Quantum bond vibrations in an acyclic C₁₃H₁₅⁻ skeleton

In a Su–Schrieffer–Heeger model without Coulomb terms, 14 π electrons in all, each of spin ½, move on 13 carbon atoms, bonded along 1–2–3–4–5–6–7–8–9, 3–13, 4–12, 6–10–11. The one-electron matrix h has −t on each of the 12 bonds, and each t is the coordinate of its own untruncated oscillator, with the potential (t − 1)²/κ and the quantum ω. In units of an unstrained bond's hopping, κ = 1 and ω = 0.05. Enclose the ground energy E, counted from the free oscillators' zero-point energy.

Bounds are rounded outwards (lower ones down, upper ones up), and both terms of a bond's energy are rounded so as to lower it. The tables' gaps come from the printed numbers.

At t = 1, det(x + h) = x(x⁶ − 6x⁴ + x³ + 8x² − x − 2)(x⁶ − 6x⁴ − x³ + 8x² + x − 2). The occupied Hückel levels are −2.185, −1.868, −1.319, −1.153, −0.648, −0.497, 0, which before rounding give −15.341. A Lewis structure that doubles 1–2, 3–13, 4–12, 6–7, 8–9, 10–11, at t = 2, gives E ≤ −6·3 = −18.

At any geometry the electrons' energy is at least −tr|X| + μ, with X = h − μ, and tr|X| ≤ tr(A + XA⁻¹X)/2 for every matrix A > 0. That is quadratic in the t's, so H lies above a set of softened harmonic oscillators. For μ = 0 and a diagonal A, each atom adds −A/2. A bond gains −ct², with c the mean of 1/A on its two atoms, and its ground energy is −c/(1 − κc) + (ω/2)(√(1 − κc) − 1).
A = 2.4, as in McClelland's bound, gives E ≥ −13·1.2 − 12(0.7143 + 0.006) = −24.2436. Better, take A = 1.9 on the five atoms with one bond, 2.4 on the five atoms with two bonds and 2.9 on the three atoms with three bonds:
three bonds of type 1–2: c = 215/456, 1 − κc = 241/456, energy −0.8922 − 0.0069
two bonds of type 1–3: c = 240/551, 1 − κc = 311/551, energy −0.7718 − 0.0063
one bond of type 2–2: c = 5/12, 1 − κc = 7/12, energy −0.7143 − 0.006
five bonds of type 2–3: c = 265/696, 1 − κc = 431/696, energy −0.6149 − 0.0054
one bond of type 3–3: c = 10/29, 1 − κc = 19/29, energy −0.5264 − 0.0048
So E ≥ −(5·1.9 + 5·2.4 + 3·2.9)/2 − 3·0.8991 − 2·0.7781 − 1·0.7203 − 5·0.6203 − 1·0.5312 = −23.7065.

From above, relaxing the bonds to t = 1 + κp, with p the bond order, moves the levels to −3.38, −2.96, −2.27, −2.08, −1.39, −1.11, 0, at an elastic cost of 5.570. From the unrounded levels, that determinant gives E ≤ −20.797, and mixing in states with one phonon and one electron–hole pair gives E ≤ −20.820 (30 ms). The unrounded levels' HOMO–LUMO gap goes from 0.497 to 1.109. The tables give upper minus lower bound relative to the upper bound's gain over Hückel, here 5.479. The choice A = |X|, with μ at the Fermi level, makes the inequality exact at one geometry. At the relaxed one its diagonal is 1.85, 2.26, 2.50, 2.55, 1.90, 2.48, 1.93, 2.32, 1.70, 2.26, 1.85, 1.60, 1.73. The first two rows are worked above, and the last bound is a separate certificate with a full matrix A.
A | E ≥ | gap
a number | −24.2436 | 62%
by number of bonds | −23.7065 | 53%
|X| with every t ≈ 1.63 | no bound: the oscillators are unstable | undefined
|X| at the relaxed geometry | no bound: the oscillators are unstable | undefined
optimized (0.1 s) | −20.931 | 2.0%

The optimized A leaves frequencies of 0.23, 0.30, 0.40, 0.48, 0.52, 0.58, 0.64, 0.67, 0.74, 0.75, 0.77, 0.79 times ω. Against the determinant it loses 0.134, 3.3% of that in the potential's minimum and 96.7% in zero-point energy, while the phonon admixture gains 0.023. Uncertified:
bonds | Hückel p | relaxed t | mean t in the lower bound
1–2, 10–11 | 0.91 | 1.95 | 1.94
2–3 | 0.41 | 1.31 | 1.31
3–4 | 0.36 | 1.28 | 1.29
3–13 | 0.83 | 1.91 | 1.89
4–5 | 0.52 | 1.47 | 1.47
4–12 | 0.75 | 1.82 | 1.81
5–6 | 0.61 | 1.64 | 1.63
6–7 | 0.59 | 1.63 | 1.62
6–10 | 0.41 | 1.31 | 1.32
7–8 | 0.56 | 1.49 | 1.49
8–9 | 0.80 | 1.86 | 1.85

one change | range of relaxed t | E ≥, relaxed A | E ≥, optimized A | E ≤ | gap
ω = 0.03 | as above | unstable | −20.879 | −20.811 | 1.2%
ω = 0.3 | as above | unstable | −21.522 | −20.920 | 11%
ω = 0.5 | as above | unstable | −21.951 | −20.987 | 17%
ω = 1 | as above | unstable | −22.933 | −21.123 | 31%
κ = 0.1 | 1.04 to 1.09 | −15.893 | −15.893 | −15.877 | 3.0%
κ = 0.2 | 1.07 to 1.18 | −16.446 | −16.446 | −16.417 | 2.7%
κ = 0.3 | 1.10 to 1.28 | −17.001 | −17.000 | −16.960 | 2.5%
κ = 1.2 | 1.33 to 2.15 | unstable | −22.072 | −21.940 | 2.0%
κ = 1.5 | 1.38 to 2.44 | unstable | −23.809 | −23.631 | 2.1%